The best order of 9 unequal ions on a ring

9 classical particles move on a circle of radius 1: 7 of kind A (charge q = 1), 1 of kind B (charge q = 3) and 1 of kind C (charge q = 9). A pair at chord distance r adds qq′/r. Find the order in the ground state, and enclose its energy E₀.

Bounds, including the cost of other orders, are rounded outwards (lower ones down, upper ones up), and the closest rival's energy down and its slack up. Percentages come from the printed bounds.

Clusters first. Each pair is best off diametrically opposite, which gives AA 21 × 0.5, AB 7 × 1.5, AC 7 × 4.5, BC 1 × 13.5. So E₀ ≥ 66. The sum of a triple's three such pair energies has the minimum (certified as below) AAA 1.732 (×35), AAB 3.954 (×21), AAC 10.305 (×21), ABC 21.231 (×7). Each pair lies in 7 triples, and dividing the total by 7 gives E₀ ≥ 72.66. The 126 clusters of 4, divided by 21, give 78.05. The 126 clusters of 5, divided by 35, give 82.73.

In a fixed cyclic order a pair's angle θ stays between 0 and 2π, and with r = 2 sin(θ/2) its energy has a second derivative of at least (1/8)qq′. Under shifts δ with Σqδ = 0, the pairs' Taylor terms ½ × (1/8)qq′(δ − δ′)² add up to (19/16)Σqδ², as Σq = 19. So trial angles with net torques G (per radian) bound their whole order by E ≥ E_trial − Σ (4/19)G²/q. Take AAAABAAAC at 0, 28.6, 55.6, 82.7, 123.5, 164.8, 192.6, 221.6, 291 degrees. For each later particle, a row gives the distance, the pair energy and the torque on that particle, each calculated from the angles.
A₁ | 0.494, 2.0243, 3.9708 | 0.933, 1.072072, 1.0167 | 1.321, 0.756822, 0.43 | 1.762, 1.702822, 0.4575 | 1.982, 0.504431, 0.0337 | 1.988, 0.503038, −0.0278 | 1.87, 0.534859, −0.1016 | 1.133, 7.944828, −5.7799
A₂ | 0.467, 2.141829, 4.4607 | 0.91, 1.099462, 1.0766 | 1.473, 2.036142, 0.9345 | 1.856, 0.538888, 0.1083 | 1.981, 0.504914, 0.0355 | 1.987, 0.503235, −0.0287 | 1.505, 5.980743, −2.6179
A₃ | 0.469, 2.134072, 4.4275 | 1.117, 2.685913, 1.9948 | 1.63, 0.613401, 0.218 | 1.861, 0.537393, 0.1058 | 1.985, 0.503755, 0.0309 | 1.771, 5.082485, −1.3342
A₄ | 0.697, 4.303271, 5.7856 | 1.313, 0.761363, 0.4372 | 1.637, 0.610761, 0.2142 | 1.873, 0.533979, 0.1001 | 1.939, 4.640806, −0.585
B₅ | 0.705, 4.253408, 5.643 | 1.134, 2.644919, 1.9206 | 1.511, 1.986014, 0.8617 | 1.988, 13.580719, 0.7437
A₆ | 0.48, 2.081356, 4.2052 | 0.951, 1.05125, 0.9721 | 1.784, 5.045988, 1.28
A₇ | 0.501, 1.996965, 3.8608 | 1.514, 5.944557, 2.5656
A₈ | 1.139, 7.904728, 5.7079
particle | G | slack
A₁ | 0.0006 | 7.58×10⁻⁸
A₂ | 0.0018 | 6.82×10⁻⁷
A₃ | 0.0346 | 0.000252
A₄ | −0.018 | 6.82×10⁻⁵
B₅ | 0.0034 | 8.11×10⁻⁷
A₆ | −0.0171 | 6.16×10⁻⁵
A₇ | 0.0271 | 0.000155
A₈ | −0.0126 | 3.34×10⁻⁵
C₉ | −0.0198 | 9.17×10⁻⁶
The rows' pair energies sum to 15.043172 + 12.805213 + 11.557019 + 10.85018 + 22.46506 + 8.178594 + 7.941522 + 7.904728. The minimum for AAAABAAAC is therefore in [96.74490, 96.74549].

trial for AAAABAAAC | lower | upper | gap/E₀
equal spacing | −10 | 105 | 119%
equilibrium rounded to 5° | 93.7 | 96.9 | 3.3%
equilibrium rounded to 1° | 96.691 | 96.751 | 0.062%
equilibrium rounded to 0.1° | 96.74490 | 96.74549 | 0.00061%
Measured from the final upper bound, the cluster bounds leave 32%, 25%, 19% and 14%.

The closest rival, AAAAABAAC, taken at 0, 28.4, 55.2, 81.4, 108.1, 148.8, 191.2, 221.1, 291.2, has the torques −0.006, 0.047, −0.059, 0.027, 0.005, 0.005, 0.016, −0.016, −0.019, so it can't go below its energy less its slack, 96.8189 − 0.0015 = 96.8174. Certifying all 4 orders (up to rotation and reflection) at their equilibria, in interval arithmetic, took under 0.01 s.
rank | order | spacings, each to the nearest degree | E, at least
1 | AAAABAAAC | 29, 27, 27, 41, 41, 28, 29, 69, 69 | 96.74545
2 | AAAAABAAC | 28, 27, 26, 27, 41, 42, 30, 70, 69 | 96.8189
3 | AAAAAABAC | 28, 27, 26, 26, 27, 41, 45, 72, 69 | 97.000
4 | AAAAAAABC | 28, 26, 26, 26, 26, 27, 42, 91, 69 | 97.409
The first equilibrium's energy is at most 96.74546. So 96.74545 ≤ E₀ ≤ 96.74546, and the ground state is AAAABAAAC. Any inequivalent order costs at least 0.073 more, about 0.075% of E₀.